A one-dimensional cluster A₂BC with contact forces

The real line holds two bosons A of mass 3, one particle B of mass 2 and a fixed centre C. H = Σpᵢ²/2mᵢ + Σgᵢⱼδ(xᵢ − xⱼ) over six pairs (ħ = 1), where g(AA) = −1, g(AB) = −1, g(AC) = −1 and g(BC) = −2. Is A₂BC stable, and where is the bottom E of its spectrum?

Decimal bounds, including those on the margin of stability, are rounded outwards (lower ones down, upper ones up). Percentages come from the printed bounds.

A pair of reduced mass μ has the cusp exp(−κ|x|), with κ = −μg: κ(AA) = 1 × 3/2 = 3/2, κ(AB) = 1 × 6/5 = 6/5, κ(AC) = 1 × 3 = 3 and κ(BC) = 2 × 2 = 4. So A₂ is bound at −½ × 3/2 × 1 = −3/4, AB is bound at −½ × 6/5 × 1 = −3/5, AC is bound at −½ × 3 × 1 = −3/2 and BC is bound at −½ × 4 × 2 = −4.

Share each particle's kinetic energy equally among its attractive pairs (three for A, three for B), which then have reduced masses μ(AA) = 9/2, μ(AB) = 18/5, μ(AC) = 9 and μ(BC) = 6. That gives E ≥ −Σμg²/2 = −537/20 = −26.8500.

Barta: E is at least the least Hψ/ψ of any positive ψ. The product ψ of the six cusps cancels every δ, and decays in each gap at the rate a = Σκ of the pairs spanning it. With vᵢ = −∂ᵢ ln ψ/mᵢ, the six orderings up to reflection have
ordering | a | v | Hψ/ψ = −Σ½mv² | probability
AABC | 57/10, 42/5, 10 | −19/10, −9/10, −4/5, 0 | −1083/200 − 243/200 − 16/25 = −727/100 | 0.1414
AACB | 57/10, 42/5, 32/5 | −19/10, −9/10, 0, 16/5 | −1083/200 − 243/200 − 256/25 = −1687/100 | 0.2209
ABAC | 57/10, 97/10, 10 | −19/10, −2, −1/10, 0 | −1083/200 − 4 − 3/200 = −943/100 | 0.1225
ABCA | 57/10, 97/10, 57/10 | −19/10, −2, 0, 19/10 | −1083/200 − 4 − 1083/200 = −1483/100 | 0.2148
ACAB | 57/10, 97/10, 32/5 | −19/10, 0, 11/10, 16/5 | −1083/200 − 363/200 − 256/25 = −1747/100 | 0.1913
BAAC | 32/5, 97/10, 10 | −16/5, −11/10, −1/10, 0 | −256/25 − 363/200 − 3/200 = −1207/100 | 0.1091
The least value, in ACAB, proves E ≥ −1747/100 = −17.4700. The probabilities go as 1/Πa, and averaging with their unrounded values gives E ≤ −13.7546.

The v need not be a gradient. Squaring ∂ᵢ + mᵢvᵢ proves E ≥ −max Σ½mv² whenever the separation speeds of two neighbours, before and after their exchange, add up to at least −2g: 2 for AA, 2 for AB, 2 for AC and 4 for BC. The centre C keeps v = 0. The optimum rounds to this, with v reversed and negated in mirror images.
ordering | v | Σ½mv²
AABC | −2.46, −1.46, −1.38, 0 | 14.1792
AACB | −1.98, −0.98, 0, 2.62 | 14.1856
ABAC | −2.4, −2.3, −0.38, 0 | 14.1466
ABCA | −2.04, −2, 0, 1.62 | 14.179
ACAB | −1.59, 0, 1.02, 2.98 | 14.23315
BAAC | −3.31, −1.41, −0.41, 0 | 14.1904
In AACB, for instance, AA has 2 × 1 = 2, AC has 0.98 + 1.02 = 2 with ACAB and CB has 2.62 + 1.38 = 4 with AABC. Hence E ≥ −14.23315.

For an upper bound, let the rate in a gap depend freely on the two groups that it separates: a = 5.7 for A–ABC, 5.9 for B–A₂C, 11.4 for C–A₂B, 9 for A₂–BC and 9.8 for AB–AC.
ordering | probability | v | Σ½mv² | contacts Σga
AABC | 0.1198 | −1.9, −1.1, −1.2, 0 | 8.670 | −5.7 − 9 − 22.8 = −37.5
AACB | 0.2314 | −1.9, −1.1, 0, 2.95 | 15.93 | −5.7 − 9 − 11.8 = −26.5
ABAC | 0.1100 | −1.9, −2.05, −8/15, 0 | 10.04 | −5.7 − 9.8 − 11.4 = −26.9
ABCA | 0.2200 | −1.9, −2.05, 0, 1.9 | 15.03 | −5.7 − 19.6 − 5.7 = −31
ACAB | 0.2125 | −1.9, 0, 1.3, 2.95 | 16.65 | −5.7 − 9.8 − 5.9 = −21.4
BAAC | 0.1063 | −2.95, −1.3, −8/15, 0 | 11.66 | −5.9 − 9.8 − 11.4 = −27.1
The unrounded entries give E ≤ −13.9149, and sums of 3, 8 and 24 such functions, with identical particles told apart and then symmetrized, give −13.9580, −14.0020 and −14.0373 (1.4 s).

Against E ≤ −14.0373, relative gaps are 91% for shared kinetic energy, 24% for Barta and 1.1% for the unrounded v, whose bound is −14.1921 (20 ms). Uncertified, the optimum's multipliers (and the trial state) give probability 0.247 (0.237) to AACB, 0.236 (0.230) to ABCA and 0.244 (0.224) to ACAB, the trial state's three likeliest orderings, while ⟨δ⟩ is 3.17 (3.11) for AA, 3.13 (3.03) for AB, 4.50 (4.52) for AC and 4.98 (4.91) for BC.

The same bound on the fragments gives thresholds of at least −7.7203 for A + ABC, at least −5.0700 for B + A₂C, −19/4 for A₂ + BC, at least −2.5975 for C + A₂B and −21/10 for AB + AC. So A₂BC is stable, by at least 6.3170, or about 45% of |E|.